Raising a lower bound with T1 and T2 operators, a few at a time: one N–O π bond and two lone pairs of nitrous acid

Nitrous acid (HNO₂, SMILES ON=O, with its heavy atoms numbered from the left). It lies in the xy plane. Bond lengths in Å: N–O3 1.19. We keep 6 electrons in 6 localized RHF/def2-SVP orbitals, and freeze the other 18. Filled in the mean field: 1 = πz(N–O3), 2 = pz(O1), 3 = p(O3). Empty: 4 = πz*(N–O3), 5 = outer p(O3), 6 = outer pz(O3). Outer orbitals lie beyond the valence shells.

Let a_p and b_p remove an up and a down electron from orbital p, and E_pq = a_p†a_q + b_p†b_q. Then H = Σ h_pq E_pq + ½ Σ (pq|rs) (E_pq E_rs − δ_qr E_ps) is defined by these rounded integrals, with h_pq = h_qp and (pq|rs) = (qp|rs) = (rs|pq). Any others are set to zero. That can drop small repulsion integrals, apart from their mean field, which we add to h. With that and the rounding, this H is only a model of the active space. Energies are in millihartree.
h11 = −2962, h22 = −2430, h33 = −3039, h44 = −2464, h55 = −1427, h66 = −1447, h12 = −19, h14 = 247, h16 = 413, h24 = −95, h26 = −62, h35 = 451, h46 = −248
(11|11) = 604, (11|22) = 293, (11|33) = 593, (11|44) = 551, (11|55) = 504, (11|66) = 546, (22|22) = 723, (22|33) = 264, (22|44) = 369, (22|55) = 256, (22|66) = 246, (33|33) = 771, (33|44) = 496, (33|55) = 633, (33|66) = 582, (44|44) = 594, (44|55) = 436, (44|66) = 462, (55|55) = 562, (55|66) = 512, (66|66) = 564
(12|12) = 11, (13|13) = 26, (14|14) = 169, (15|15) = 11, (16|16) = 95, (23|23) = 2, (24|24) = 53, (26|26) = 4, (34|34) = 14, (35|35) = 143, (36|36) = 16, (45|45) = 7, (46|46) = 71, (56|56) = 25
(11|12) = −10, (11|14) = −68, (11|16) = −114, (11|24) = 67, (11|26) = 15, (11|35) = −121, (11|46) = 78, (22|12) = 2, (22|14) = 58, (22|16) = −19, (22|24) = −110, (22|26) = −4, (22|35) = −9, (22|46) = −7, (33|12) = −31, (33|14) = −153, (33|16) = −136, (33|24) = 57, (33|26) = 24, (33|35) = −196, (33|46) = 118, (44|12) = 13, (44|14) = 38, (44|16) = −102, (44|24) = 58, (44|26) = 3, (44|35) = −88, (44|46) = 27, (55|12) = −22, (55|14) = −114, (55|16) = −100, (55|24) = 45, (55|26) = 18, (55|35) = −140, (55|46) = 88, (66|12) = −26, (66|14) = −131, (66|16) = −103, (66|24) = 54, (66|26) = 19, (66|35) = −128, (66|46) = 95
(12|14) = 40, (12|16) = 10, (12|24) = 6, (12|26) = −4, (12|35) = 16, (12|46) = −19, (13|15) = −5, (13|23) = −4, (13|25) = 2, (13|34) = −17, (13|36) = −8, (13|45) = 7, (13|56) = 21, (14|16) = 48, (14|26) = −18, (14|35) = 74, (14|46) = −84, (15|34) = 6, (15|36) = 13, (15|45) = −7, (15|56) = −2, (16|24) = −19, (16|26) = −13, (16|35) = 87, (16|46) = −65, (23|34) = 3, (23|36) = 2, (23|56) = −3, (24|35) = −18, (24|46) = 6, (25|36) = −2, (26|35) = −15, (26|46) = 15, (34|36) = 8, (34|45) = −6, (34|56) = −14, (35|46) = −73, (36|45) = −9, (36|56) = −4, (45|56) = 5

E₀ is the lowest energy of this finite-basis H for 6 electrons with total spin 0. ⟨H⟩ is linear in the moments γ_pq = ⟨E_pq⟩ and Γ(pq|rs) = ⟨E_pq E_rs⟩ − δ_qr γ_ps, the spin-free one- and two-electron reduced density matrices (RDMs). As H is real, we can take the state to be real, with γ_pq = γ_qp and Γ(pq|rs) = Γ(rs|pq) = Γ(qp|sr). Minimizing ⟨H⟩ over all values of the moments that meet a chosen set of necessary conditions is a semidefinite program, and gives a lower bound (the variational 2-RDM method, or bootstrap).

Our operators are the excitations E_pq, the triplet excitations M_pq = √6 b_p†a_q, the singlet pairs S_pq = b_q a_p + b_p a_q, the triplet pairs T_pq = √6 a_q a_p, the hole pairs S† and T†, and c_p = √2 a_p and c†. The square roots only clear fractions. Averaging a state over all directions of its spin leaves γ and Γ unchanged, so we always do so, for trial states too. Then γ and Γ determine the averages of our operators' products, through ⟨a_p†a_q⟩ = γ_pq/2, ⟨a_p†b_r†b_s a_q⟩ = [2Γ(pq|rs) + Γ(ps|rq)]/6 and ⟨a_p†a_r†a_s a_q⟩ = [Γ(pq|rs) − Γ(ps|rq)]/6, and the same with a and b exchanged.

The N-representability conditions that we impose are:
- Sum rules, two for the number of electrons and one for the total spin: Σ γ_pp = 6, Σ_r Γ(pq|rr) = 5γ_pq and Σ_r Γ(pr|rq) = −γ_pq.
- The square O†O has ⟨O†O⟩ ≥ 0 for every real combination O of the operators in a chosen basis, so that their moment matrix ⟨A†B⟩ is positive semidefinite. It has a block for each type of operator, and the constant 1 counts as type E. Complete blocks give the P (S, T), Q (S†, T†) and G (E, M) conditions.

For a cubic operator O, the three-body terms cancel in the anticommutator {O†, O} = O†O + OO†, which we take as its square. So ⟨{O†, O}⟩ ≥ 0 is one more condition on the same moments (Erdahl). Cubic operators in the basis get blocks of their own, with entries ⟨{A†, B}⟩. The blocks Ec and Ma hold the products E_pq c_r (spin 1/2) and M_pq a_r (spin 3/2), and if complete they give the T2 condition. Sc and Ta hold S_pq c_r (spin 1/2) and T_pq a_r (spin 3/2), and give T1. Not all are independent, as S_pq c_r + S_qr c_p + S_rp c_q = 0. As in the T2′ condition, block Ec can also take linear operators L′ and L″, through ⟨(O + L′)†(O + L′) + (O + L″)(O + L″)†⟩ ≥ 0. We still write this as ⟨{O†, O}⟩, counting L′ and L″ among O's terms and marking them, as in c1′ and c1″.

This H is small enough to diagonalize, so we do that first. To make a trial state, we take the main kets of the exact lowest state, and optimize and round their amplitudes. This trial state, which we don't normalize, gives an upper bound. In its kets, pq creates the singlet pair a_p†b_q† + a_q†b_p†, and pp creates a_p†b_p†.
ψ = 1000|11 22 33⟩ − 193|22 33 44⟩ − 48|11 22 55⟩ − 35|11 33 44⟩ + 31|14 22 33⟩ − 24|14 22 35⟩ − 24|22 33 66⟩ − 23|22 33 46⟩ − 21|16 22 35⟩ − 17|16 22 33⟩ − 13|11 22 44⟩ − 12|12 33 44⟩ − 11|12 33 46⟩ + 11|22 44 55⟩ + 9|11 24 35⟩ − 6|11 22 46⟩ − 6|11 22 66⟩ + 6|13 22 45⟩ + 6|13 22 56⟩ − 5|22 35 46⟩ + 4|11 26 33⟩ + 4|11 26 35⟩ − 4|12 33 66⟩ + 3|11 22 35⟩ − 3|11 24 33⟩ − 3|11 35 44⟩ − 3|22 33 55⟩ + 3|22 35 44⟩ + 3|22 46 55⟩ + 2|11 44 55⟩ − 2|16 33 44⟩ + 2|22 55 66⟩ − 2|26 33 44⟩ − |11 23 56⟩ − |11 35 46⟩ − |12 35 46⟩ + |12 44 55⟩ + |12 46 55⟩ − |14 26 33⟩ + |16 22 55⟩ + |16 35 44⟩ + |22 34 56⟩ − |24 33 66⟩ − |26 35 44⟩ + |33 44 66⟩
Its energy is U ≈ −10305.603, and its correlation energy, counted from its first ket, is 64. The orbitals hold 1.92, 2.00, 1.99, 0.08, 0.01 and 0.01 electrons, each rounded separately. By the gap we mean U minus the lower bound, and by a gain or loss a rise or fall of the lower bound. We also use E₀ to judge our progress and decide when to stop.

We start with every linear and quadratic operator in the basis. The bound is then −10307.562.

At each step we look for single operators or small groups that would rule out the current minimizer, and shortlist them, mainly by cheap estimates that use ψ. We try each candidate by solving again, and keep the one that raises the bound most per operator. Those that we show or work through are picked afterwards: the winner, and a sample that favours large gains and violations. Choices are made before rounding, and ties or very near ties are broken arbitrarily. Gains, losses and computed bounds follow from the rounded gaps, so a very small gain or loss shows as zero. Moments, matrix entries, weights and other diagnostics are each rounded from unrounded values, so they can disagree in the last digits, or show as zero when small. Numbers are computed in floating point unless they are called proved. Proved bounds are rounded outwards, and the windows between them come from the printed numbers, as do percentages. By the minimizer we mean the optimal moments, taken near their analytic centre if they aren't unique.

The dual solution is a certificate: it writes ⟨H⟩ as the bound plus nonnegative terms, such as weighted squares. A term's slack is its value in ψ, so the slacks add up to the gap and show where the bound, or ψ, falls short. In a tight certificate, an operator's square can therefore have a large weight only if the operator nearly annihilates ψ. A certificate's split into squares isn't unique, so squares that we quote in different places can come from different splits. In tables, O combines the new operators, and perhaps some already in the basis, so that its square has a negative average at the minimizer.

Step 1. The gap is 1.959. We try 14 candidates, and show 6.
Slack in each block or other part of the certificate, leaving out any that rounds to zero: E 1.03, M 0.33, S 0.15, S† 0.20, T 0.21, T† 0.04.
The off-diagonal moments that lower the minimizer's energy most, relative to ψ, are Γ(22|24) = 0.000 (−0.005 in ψ; coefficient −220 in ⟨H⟩, counting every term with this moment), Γ(14|14) = −0.374 (−0.368 in ψ; coefficient 169 in ⟨H⟩) and γ24 = 0.000 (−0.005 in ψ; coefficient −190 in ⟨H⟩).
add | O | ⟨{O†, O}⟩ | in ψ | gain
M23a5, M43a5 | M43a5 − 0.5 M23a5 | −0.0012 | 0.0019 | 0.005
M32a5, M33a4, M52a3 | M32a5 − 0.3 M33a4 − 0.05 M52a3 | −0.0043 | 0.0082 | 0.017
M32a5, M52a3, M54a5 | M32a5 − 0.3 M54a5 − 0.05 M52a3 | −0.0041 | 0.0083 | 0.017
S14c5, S55c3 | S55c3 − 0.3 S14c5 | −0.00048 | 0.0020 | 0.001
T14a6 | T14a6 | −0.0029 | 0.00047 | 0.073
T23a5 | T23a5 | −0.0029 | 0.00047 | 0.073
We keep T14a6, which takes three electrons from πz(N–O3), πz*(N–O3) and outer pz(O3).

Step 2. The gap is 1.886. We try 29 candidates, and show 5.
Terms with most slack, taking at most one from each block: the square of E16 + 0.95 E35 + 0.65 E14 + 1.56 + … with weight 266 has 0.49; the square of M15 + 0.75 M36 + 0.72 M23 − 0.33 M45 + … with weight 23 has 0.11.
Gains from some candidates: M31a2, M51a4 and M51a6 → 0.003; T12a4 → 0.000; T12a6 → 0.001; T12a6 and T35a6 → 0.012; T35a6 → 0.008.
A larger group can help where its members can't. So when progress is slow, we may also add many of a block's operators at once, and repeatedly drop those that the certificate needs least. Of the groups along the way that are small enough for one step (never over 14) and keep over 15% of the gain that the pruning starts with, we take the one that gains most per operator. Blocks that are hardly violated or lack fewer than four operators are left out. A dash means that the operators added gain too little to be worth pruning, or that pruning left no such group. In blocks Ec, Ma and Sc the pruning starts from only 64 of the missing operators.
block | lowest eigenvalue if complete | missing operators | gain from all | group left by pruning | its gain | per operator
Ec | −0.012 | 228 | 1.779 | – | – | –
Ma | −0.0093 | 90 | 1.203 | M11a3, M12a5, M13a4, M14a6, M21a5, M41a6, M42a3, M44a6, M53a5, M61a6, M62a3 | 0.137 | 0.012
Sc | −0.011 | 90 | 1.065 | S11c4, S11c6, S12c6, S14c6, S15c3, S22c4, S26c1, S44c1, S44c6, S66c4 | 0.167 | 0.017
Ta | −0.0016 | 19 | 0.054 | T12a6, T35a6 | 0.012 | 0.0060
We keep S11c4, S11c6, S12c6, S14c6, S15c3, S22c4, S26c1, S44c1, S44c6 and S66c4.

Step 3. The gap is 1.719. We try 49 candidates, and show 4.
Gains from some candidates: M23a5, M32a5 and M52a3 → 0.026; S13c5 → 0.024; S13c5, S24c1 and S34c5 → 0.049; T35a6 → 0.014.
We again add many operators at once and prune them. In blocks Ec, Ma and Sc the pruning starts from only 64 of the missing operators.
block | lowest eigenvalue if complete | missing operators | gain from all | group left by pruning | its gain | per operator
Ec | −0.012 | 228 | 1.612 | E11c4, E12c1, E14c4, E14c6, E16c1, E16c4, E21c2, E33c1, E33c2, E41c1, E41c6, E53c6, c1′, c4′ | 0.051 | 0.0036
Ma | −0.0079 | 90 | 1.036 | M11a3, M13a4, M14a5, M22a3, M41a5, M53a5, M61a3, M61a5 | 0.180 | 0.023
Sc | −0.011 | 80 | 0.898 | S13c5, S22c1, S33c2, S34c5, S36c5, S46c2, S55c2 | 0.204 | 0.029
Ta | −0.0012 | 19 | 0.046 | – | – | –
We keep S13c5, S22c1, S33c2, S34c5, S36c5, S46c2 and S55c2.

Step 4. The gap is 1.515. We try 37 candidates, and show 4.
Gains from some candidates: S24c1 → 0.003; S33c4 → 0.028; S33c4 and S33c6 → 0.051; T35a6 → 0.001.
We again add many operators at once and prune them. In blocks Ec, Ma and Sc the pruning starts from only 64 of the missing operators.
block | lowest eigenvalue if complete | missing operators | gain from all | group left by pruning | its gain | per operator
Ec | −0.0077 | 228 | 1.408 | – | – | –
Ma | −0.0052 | 90 | 0.832 | M11a3, M12a5, M13a4, M13a6, M14a5, M21a5, M22a3, M41a5, M42a3, M42a5, M43a4, M43a6, M53a5, M62a3 | 0.117 | 0.0084
Sc | −0.0065 | 73 | 0.694 | S14c2, S33c4, S33c6, S44c2 | 0.158 | 0.040
Ta | −0.00095 | 19 | 0.017 | – | – | –
We keep S14c2, S33c4, S33c6 and S44c2.

Step 5. The gap is 1.357. We try 39 candidates, and show 5.
Terms with most slack: the square of E16 + 0.78 E35 + 0.55 E14 + 1.18 + … with weight 328 has 0.46; the square of S11c6 + 0.85 S15c3 − 0.62 S13c5 + 0.34 S11c4 + … with weight 51 has 0.14.
Off the diagonal, the energy is lowered most by Γ(22|24) = −0.001 (−0.005 in ψ; coefficient −220 in ⟨H⟩), γ14 = 0.0466 (0.0482 in ψ; coefficient 494 in ⟨H⟩), γ24 = −0.002 (−0.005 in ψ; coefficient −190 in ⟨H⟩) and Γ(14|14) = −0.372 (−0.368 in ψ; coefficient 169 in ⟨H⟩).
The minimizer has γ44 = 0.0841 (0.0810 in ψ). For A = T14a6 and B = T24a6,
⟨{A†, A}⟩ = 6 − 3γ11 − 3γ44 − 3γ66 + Γ(11|44) + Γ(11|66) − Γ(14|41) − Γ(16|61) + Γ(44|66) − Γ(46|64) = 0
⟨{A†, B}⟩ = −3γ12 + Γ(12|44) + Γ(12|66) − Γ(14|42) − Γ(16|62) = −0.00039, ⟨{B†, B}⟩ = 6 − 3γ22 − 3γ44 − 3γ66 + Γ(22|44) + Γ(22|66) − Γ(24|42) − Γ(26|62) + Γ(44|66) − Γ(46|64) = 0.0009
So O = A + 0.4B has ⟨{O†, O}⟩ = −0.00017, against 0.00044 in ψ.
Adding T24a6 gains 0.002.
Other candidates:
add | O | ⟨{O†, O}⟩ | in ψ | gain
S16c4 | (no short one found with round coefficients and a sizeable violation) | – | – | 0.025
S45c3 | S15c3 − 0.7 S13c5 + 0.7 S55c2 − 0.5 S45c3 − 0.2 S33c6 + 0.036 S33c2 | −0.00024 | 0.0052 | 0.015
T13a5, T23a5 | T23a5 − 0.4 T13a5 | −0.00017 | 0.00044 | 0.002
T35a6 | T14a6 + 0.3 T35a6 | −0.00032 | 0.00014 | 0.006
We keep S16c4, which takes three electrons from πz(N–O3), πz*(N–O3) and outer pz(O3). Since S16c4 takes an electron from the nearly empty outer pz(O3), and its adjoint puts an electron into the nearly full πz(N–O3), both nearly annihilate ψ, and its square averages to only 0.018 there.

Step 6. The gap is 1.332. We try 42 candidates, and show 4.
Gains from some candidates: S33c1 → 0.012; S55c6 → 0.008; S66c1 → 0.018; T35a6 → 0.006.
We again add many operators at once and prune them. In blocks Ec, Ma and Sc the pruning starts from only 64 of the missing operators.
block | lowest eigenvalue if complete | missing operators | gain from all | group left by pruning | its gain | per operator
Ec | −0.0076 | 228 | 1.225 | E11c1, E12c1, E14c6, E21c2, E22c4, E33c1, E33c2, E41c4, E41c6, E44c1, E53c4, E53c6, c1′, c4″ | 0.058 | 0.0041
Ma | −0.0049 | 90 | 0.649 | M11a5, M12a5, M13a4, M13a6, M21a5, M23a4, M23a6, M41a3, M41a5, M42a3, M45a6, M53a5, M62a3, M64a5 | 0.084 | 0.0060
Sc | −0.0053 | 68 | 0.511 | S23c5, S25c3, S33c1, S45c3, S55c4, S55c6 | 0.126 | 0.021
Ta | −0.0012 | 19 | 0.021 | – | – | –
We keep S23c5, S25c3, S33c1, S45c3, S55c4 and S55c6.

At steps 1 and 5 we also tried adding many operators at once and pruning them, but got no better small group. With 29 operators added, the bound is −10306.809 and the gap is 1.206. We stop here, after trying two more steps and undoing them, because they gain little per operator. The first one's best candidate, S66c1, would gain only 0.016. Adding many operators at once and pruning them gives no better small group.

Gains from completing one block: Ec → 1.099; Ma → 0.526; Sc → 0.385; Ta → 0.015.
Completing every cubic block would leave a gap of 0.105.

To see which of the first 5 choices still matter, we take each out of the final basis in turn:
operators | gain when added | loss if removed now
T14a6 | 0.073 | 0.003
S11c4, S11c6, S12c6, S14c6, S15c3, S22c4, S26c1, S44c1, S44c6, S66c4 | 0.167 | 0.593
S13c5, S22c1, S33c2, S34c5, S36c5, S46c2, S55c2 | 0.204 | 0.317
S14c2, S33c4, S33c6, S44c2 | 0.158 | 0.247
S16c4 | 0.025 | 0.020

Call an orbital full if it holds over 1.5 electrons in ψ, empty if under 0.5, and otherwise half-full. This is what the bound loses when a whole class of operators is taken out of the basis, leaving aside the constant and any linear operators:
block | takes electrons from | puts them into | operators | loss
Sc | empty, full, full | – | 12 | 0.521
Sc | empty, empty, full | – | 9 | 0.465
Sc | full, full, full | – | 3 | 0.146
Sc | empty, empty, empty | – | 4 | 0.313
Ta | empty, empty, full | – | 1 | 0.003

The sum-of-squares certificate for the conditions that we chose, rounded to rational numbers and verified in exact arithmetic, proves E₀ ≥ −10306.809. These are some of its main squares:
weight | operator | slack
578 | E35 + 0.37 E16 − 0.21 E33 + 0.71 + … | 0.21
80 | S15c3 + 0.65 S11c6 + 0.43 S46c2 − 0.32 S14c6 + … | 0.13
71 | S12c6 + 0.76 S14c2 + 0.49 S26c1 + 0.27 S14c6 + … | 0.03
69 | S13c5 + 0.66 S33c6 − 0.27 S34c5 + 0.26 S55c2 + … | 0.07
38 | S26c1 − 0.79 S46c2 − 0.66 S11c6 − 0.45 S23c5 + … | 0.03
7.8 | S34c5 + 0.95 S36c5 − 0.54 S55c2 − 0.52 S11c4 + … | 0.02
Since S34c5 takes an electron from the nearly empty outer p(O3), and its adjoint puts an electron into the nearly full p(O3), both nearly annihilate ψ, and its square averages to only 0.0044 there.

With the trial state, we have proved −10306.809 ≤ E₀ ≤ −10305.602, a window of 1.207, or 1.9% of ψ's correlation energy. Our earlier diagonalization gave E₀ ≈ −10305.657, so the lower bound is off by 1.152 and the upper by 0.055.